Jaynes–Cummings–Hubbard model on the kagome lattice at filling 2

Each site of the infinite kagome lattice (corner-sharing triangles) holds any number of photons a, and one two-level atom with lowering operator σ, so that n = a†a + σ†σ counts excitations. A site has 4 neighbours.
H = −Σ_⟨ij⟩ K_ij + Σ u_i, with K_ij = a_i†a_j + h.c. and u = −40(a†σ + σ†a).
Bound e, the lowest energy per site at mean density ⟨n⟩ = 2.

Bounds and percentage ranges are rounded outwards (lower ends down, upper ends up). Gaps and other percentages come from the printed numbers.

Anderson's bound writes H as a sum of overlapping cluster Hamiltonians h, each at least its lowest level. A chemical potential handles the density: replacing u by v = u + 18n shifts e by 36. Each h conserves N = Σ n, so small N can be diagonalized (levels at or near the minimum are rounded down, to certified floors). For the tail of large N, h is bounded by a sum of one-site floors, since ±K_ij ≤ n_i + n_j, and a tangent to the lower polariton, −40√n, gives u ≥ −165/4 − (320/33)n.
A bond has h = −K₁₂ + ¼(v₁ + v₂). For N = 0…8 the lowest levels are 0, −6.012, −11.242, −12.257, −12.6149, −12.508, −12.07, −11.38, −10.493. For whole n the floor is (71/66)n − 10.3125 ≥ n − 10.3125 on each end, so h ≥ N − 20.625, which is at least −11.625 from N = 9 on. So e ≥ −36 + 2 × (−12.6149) ≥ −61.230.

Trial states bound e from above. The best Gutzwiller product of one-site states that was found has probabilities P(0), P(1), … ≈ 0.004, 0.289, 0.461, 0.201, 0.040, 0.005, <0.001, … with |⟨a⟩| = 1.15 and |⟨σ⟩| = 0.41. From its unrounded amplitudes, on-site energy −55.209 and hopping −5.259 give e ≤ −60.468. Products of clusters of 2 sites, holding 1/4 of the bonds, give −60.484. Those of 3 sites, holding 1/2 of the bonds, give −60.508.

In the table, a cluster's bonds first have equal weights within a class, each with its share of its ends. Then each u, n and bond gets its own weight. The chemical potential is optimized for every entry. Sectors up to the listed N are certified one by one, on symmetric states, which hold the lowest level by Perron–Frobenius. A star is all the bonds at one site. A star's rim is the bonds among its tips. An asterisk means that the tail's floor is reached, so a higher N could do better. Gaps from the reweighted bounds to −60.508 are relative to T = 5.28, the size of the hopping energy in the cluster product.
clusters | sites | N ≤ | states in the largest sector | e ≥ (equal) | e ≥ (reweighted) | gap | seconds
bonds | 2 | 18 | 37 | −61.230 | −61.230 | 14% | 0.08
pairs of adjacent bonds | 3 | 17 | 596 | −60.961 | −60.953 | 8.4% | 1
triangles | 3 | 14 | 145 | −60.943 | −60.943 | 8.2% | 0.2
stars | 5 | 35 | 98748 | −60.753 | −60.749 | 4.6% | 77
stars with their rims | 5 | 23 | 51368 | −60.773 | −60.755* | 4.7% | 18

Once averaged over the lattice's symmetries, a state has the same ⟨n⟩, ⟨u⟩ and ⟨K⟩ throughout each class, and reweighting exploits that. The optimum of the equally weighted stars has these uncertified averages:
part | averages | its best share of the class's u or K
α: 1 site of degree 4 | ⟨n⟩ = 2.00, ⟨u⟩ = −55.28 | 0.57
β: 4 sites of degree 1 | ⟨n⟩ = 2.00, ⟨u⟩ = −55.41 | 0.43
4 bonds α–β | ⟨K⟩ = 2.70 | 1.00
After reweighting, ⟨u⟩ = −55.34 on sites and ⟨K⟩ = 2.70 on bonds. Leaving the weights of n or of u unoptimized gives −60.753 or −60.753. With all weights free, also making equivalent sites agree on every P(n) up to n = 5 gives −60.746. At the reweighted optimum (−60.749) the 5-site cluster has N = 10, and P(n) ≈ 0.003, 0.268, 0.490, 0.205, 0.032, 0.002, <0.001, … on a site of degree 4, against 0.004, 0.284, 0.468, 0.201, 0.039, 0.004, <0.001, … in the cluster product. Thus −60.746 ≤ e ≤ −60.508, and the Gutzwiller bound is too high by 0.75% to 5.3% of T.

With the hopping scaled by s, using reweighted triangles:
s | e ≥ | Gutzwiller e ≤
1/4 | −57.120 | −56.862
1/2 | −58.286 | −57.941
3/4 | −59.588 | −59.174
5/4 | −62.332 | −61.800
3/2 | −63.744 | −63.160
2 | −66.626 | −65.951
As e is concave in s, the true hopping energy at s = 1 is at least (−66.626 + 60.508)/1 = −6.118 and at most (−60.508 + 57.12)/0.75 < −4.517.